Width of the first band of the optical superlattice −0.8 cos 2x − 2 cos 4x − 3 cos 6x

An atom on the infinite line has H = −d²/dx² + V with V = −0.8 cos 2x − 2 cos 4x − 3 cos 6x, of period π, in recoil units. Bound the width of band 1, counting the lowest as 1.

Bounds are rounded outwards (lower ones down, upper ones up). Percentages, and bounds on the width for this V, come from the printed numbers.

V is even, so by Floquet theory gap n lies between the levels aₙ and bₙ that grow out of cos nx and sin nx. Band 1 runs from a₀ to min(a₁, b₁), and bounding all three as below shows that these are a₀ and a₁. Adding the amplitudes gives V ≥ v = −5.8.

a₀ is the lowest level among 1, cos 2x, cos 4x, …, where
V × 1 = −0.8 cos 2x − 2 cos 4x − 3 cos 6x
V cos 2x = −0.4 − cos 2x − 1.9 cos 4x − cos 6x − 1.5 cos 8x
V cos 4x = −1 − 1.9 cos 2x − 0.4 cos 6x − cos 8x − 1.5 cos 10x
V cos 6x = −1.5 − cos 2x − 0.4 cos 4x − 0.4 cos 8x − cos 10x − 1.5 cos 12x
Twice the mean of f(H − E)g, for f and g up to cos 6x, is the matrix

  [−2E, −0.8, −2, −3]
  [−0.8, 3 − E, −1.9, −1]
  [−2, −1.9, 16 − E, −0.4]
  [−3, −1, −0.4, 36 − E]

At E = −0.4449 its pivots in Gaussian elimination (exact in sign) are 0.890, 2.73, 6.93 and −0.0146. As one is negative, min–max gives a₀ < −0.4449. On the omitted waves H − E ≥ q² + v − E, where q ≥ 8 is the wave number. So the Schur complement is at least the matrix minus Σ uuᵀ/(q² + v − E), with u each wave's column of couplings. For the lower bound take E = −0.4499:

omitted | u | denominator
cos 8x | (0, −1.5, −1, −0.4) | 64 − 5.8 + 0.4499 = 58.6499
cos 10x | (0, 0, −1.5, −1) | 100 − 5.8 + 0.4499 = 94.6499
cos 12x | (0, 0, 0, −1.5) | 144 − 5.8 + 0.4499 = 138.6499

The entries that change are
(2, 2): 3.4499 − 2.25/58.6499 ≈ 3.411537
(2, 3): −1.9 − 1.5/58.6499 ≈ −1.925575
(2, 4): −1 − 0.6/58.6499 ≈ −1.010230
(3, 3): 16.4499 − 1/58.6499 − 2.25/94.6499 ≈ 16.409078
(3, 4): −0.4 − 0.4/58.6499 − 1.5/94.6499 ≈ −0.422668
(4, 4): 36.4499 − 0.16/58.6499 − 1/94.6499 − 2.25/138.6499 ≈ 36.420379

The pivots become 0.900, 2.70, 6.88 and 0.0171. As none is negative, a₀ ≥ −0.4499.

a₁ is the lowest level among cos x, cos 3x, cos 5x, …, where
V cos x = −0.4 cos x − 1.4 cos 3x − 2.5 cos 5x − 1.5 cos 7x
V cos 3x = −1.4 cos x − 1.5 cos 3x − 0.4 cos 5x − cos 7x − 1.5 cos 9x
V cos 5x = −2.5 cos x − 0.4 cos 3x − 0.4 cos 7x − cos 9x − 1.5 cos 11x
V cos 7x = −1.5 cos x − cos 3x − 0.4 cos 5x − 0.4 cos 9x − cos 11x − 1.5 cos 13x
Up to cos 7x the matrix is

  [0.6 − E, −1.4, −2.5, −1.5]
  [−1.4, 7.5 − E, −0.4, −1]
  [−2.5, −0.4, 25 − E, −0.4]
  [−1.5, −1, −0.4, 49 − E]

At E = 0.0113 its pivots are 0.589, 4.16, 4.69 and −0.0700. As one is negative, a₁ < 0.0113. For the lower bound take E = 0.0087:

omitted | u | denominator
cos 9x | (0, −1.5, −1, −0.4) | 81 − 5.8 − 0.0087 = 75.1913
cos 11x | (0, 0, −1.5, −1) | 121 − 5.8 − 0.0087 = 115.1913
cos 13x | (0, 0, 0, −1.5) | 169 − 5.8 − 0.0087 = 163.1913

The entries that change are
(2, 2): 7.4913 − 2.25/75.1913 ≈ 7.461376
(2, 3): −0.4 − 1.5/75.1913 ≈ −0.419949
(2, 4): −1 − 0.6/75.1913 ≈ −1.007980
(3, 3): 24.9913 − 1/75.1913 − 2.25/115.1913 ≈ 24.958468
(3, 4): −0.4 − 0.4/75.1913 − 1.5/115.1913 ≈ −0.418342
(4, 4): 48.9913 − 0.16/75.1913 − 1/115.1913 − 2.25/163.1913 ≈ 48.966703

The pivots become 0.591, 4.15, 4.70 and 0.0166. As none is negative, a₁ ≥ 0.0087.

So 0.4536 ≤ a₁ − a₀ ≤ 0.4612. With other numbers of waves in each sector:

waves | a₀ | a₁ | uncertainty/width | time
1 | [−2.0, 0.1] | [−0.33, 0.61] | 663% | 2 ms
2 | [−0.58, −0.10] | [−0.08, 0.33] | 194% | 2 ms
3 | [−0.48, −0.29] | [0.001, 0.070] | 57% | 2 ms
4 | [−0.4499, −0.4449] | [0.0087, 0.0113] | 1.7% | 3 ms
5 | [−0.44948, −0.44880] | [0.00886, 0.00920] | 0.22% | 2 ms
6 | [−0.449440, −0.449359] | [0.008880, 0.008902] | 0.022% | 4 ms
7 | [−0.4494363, −0.4494350] | [0.00888144, 0.00888186] | 0.00038% | 6 ms

The width therefore lies in [0.45831644, 0.45831816], about 46% of the free value 1 − 0. Against a₁ ≈ 0.0088815 (from a more precise calculation), the upper bound from four waves, 0.0112163, is 0.0023348 too high and the lower one, 0.0087200, is 0.0001615 too low. Using the smallest denominator throughout would leave it 0.0003425 too low. Aronszajn's projection of V − v on the same waves leaves it 0.0000988 too low.

A band's Wannier function is centred on x = 0 if its two edges have the same parity, and on π/2 otherwise (Kohn, Zak). Certified with up to 24 waves, and rounded outwards:

band | bottom | top | centre
1 | a₀ ≥ −0.45 | a₁ ≤ 0.01 | 0
2 | b₁ ≥ 1.30 | a₂ ≤ 2.88 | π/2
3 | b₂ ≥ 4.82 | a₃ ≤ 7.74 | π/2

Changing one amplitude:

amplitude of cos 6x | width of band 1
3 | [0.656, 0.657]
0 | [0.563, 0.564]
−1.5 | [0.512, 0.513]
−3 | [0.458, 0.459]
−6 | [0.351, 0.352]
−9 | [0.253, 0.254]